Frustrating spins 1/2 on an 8-site fragment of the face-centred cubic lattice

All 8 sites have spin s = 1/2. H = Σ J Sᵢ·Sⱼ over 15 bonds:
J = 1 on 1–2, 1–6, 2–3, 2–5, 2–7, 3–6, 4–8, 5–6, 6–7, 7–8
J = x on 1–5, 2–6, 3–4, 3–7, 4–7
As x rises from 0, bound the first point x* at which the ground state's total spin changes.

Bounds are rounded outwards (lower ones down, upper ones up), and the intercepts and slopes of the states' lines are rounded up. Percentages come from the printed bounds.

Write H = A + xB. For x ≤ 0, Lieb–Mattis applies to the sublattices {1,3,4,5,7} and {2,6,8}, of spins 5×1/2 = 5/2 and 3×1/2 = 3/2, so S = 1. Let E be the lowest energy with S = 1, and F that of the other 4 sectors. Certified diagonalization (<0.1 s) gives, at x = 0:
S | multiplets | energy ≥ | slope ⟨B⟩ ≤
0 | 14 | −3.415 | 0.207
1 | 28 | −3.903 | 1.076
2 | 20 | −2.631 | 1.110
3 | 7 | −0.571 | 1.145
4 | 1 | 2.499 | 1.251

Split B into solvable pieces, with S(…) summing spins:
  0.5 S(3,4,7)² ≥ 0.5×(1/2)×(3/2) = 0.375
  S₁·S₅ ≥ −(1/2)×(1/2 + 1) = −0.75
  S₂·S₆ ≥ −(1/2)×(1/2 + 1) = −0.75
Subtract the squares' s(s+1) terms, 1.5×0.75 = 1.125. So B ≥ 0.375 − 0.75 − 0.75 − 1.125 = −2.25. By Weyl, F ≥ −3.415 − 2.25x while E's state at x = 0 gives E ≤ −3.902 + 1.076x, so x* ≥ 0.487/3.326 ≥ 0.146.

E and F are concave, so they lie above their chords and below their states' lines ⟨A⟩ + x⟨B⟩. The spin holds while one of E's lines is under F's chords, and has changed once one of F's lines is under E's chords. A coarse scan first finds the spin changed at x = 0.5, so start there.
x = 0.5: E ≥ −3.412 with line −3.823 + 0.824x, and F ≥ −3.422 (S = 0) with line −3.351 − 0.141x.
  −3.823 + 0.824x minus F's chord is −0.408 at 0 and 0.011 at 0.5, so x* ≥ 0.5×0.408/0.419 ≥ 0.4868.
  −3.351 − 0.141x minus E's chord is 0.552 at 0 and −0.0095 at 0.5, so x* ≤ 0.5×0.552/0.5615 ≤ 0.4916.
x = 0.49: E ≥ −3.4203 with line −3.8289 + 0.8341x, and F ≥ −3.4206 (S = 0) with line −3.3523 − 0.139x.
  −3.8289 + 0.8341x minus F's chord is −0.4139 at 0 and 0.000409 at 0.49, so x* ≥ 0.49×0.4139/0.414309 ≥ 0.4895.
  −3.3523 − 0.139x minus E's chord is 0.5507 at 0 and −0.00011 at 0.49, so x* ≤ 0.49×0.5507/0.55081 ≤ 0.4900.

So 0.4895 ≤ x* ≤ 0.4900. The width is 0.10% of the lower end, and Weyl's bound reached 30% of that end. To first order in x, S = 0 would cross at (−3.415 + 3.903)/(1.076 − 0.207) ≈ 0.562. Classical spins start to cant near 0.211. Further diagonalization finds a ground state with S = 0 at x = 0.491, 0.5, 1, 1.5, 2, 3, 5 and 10.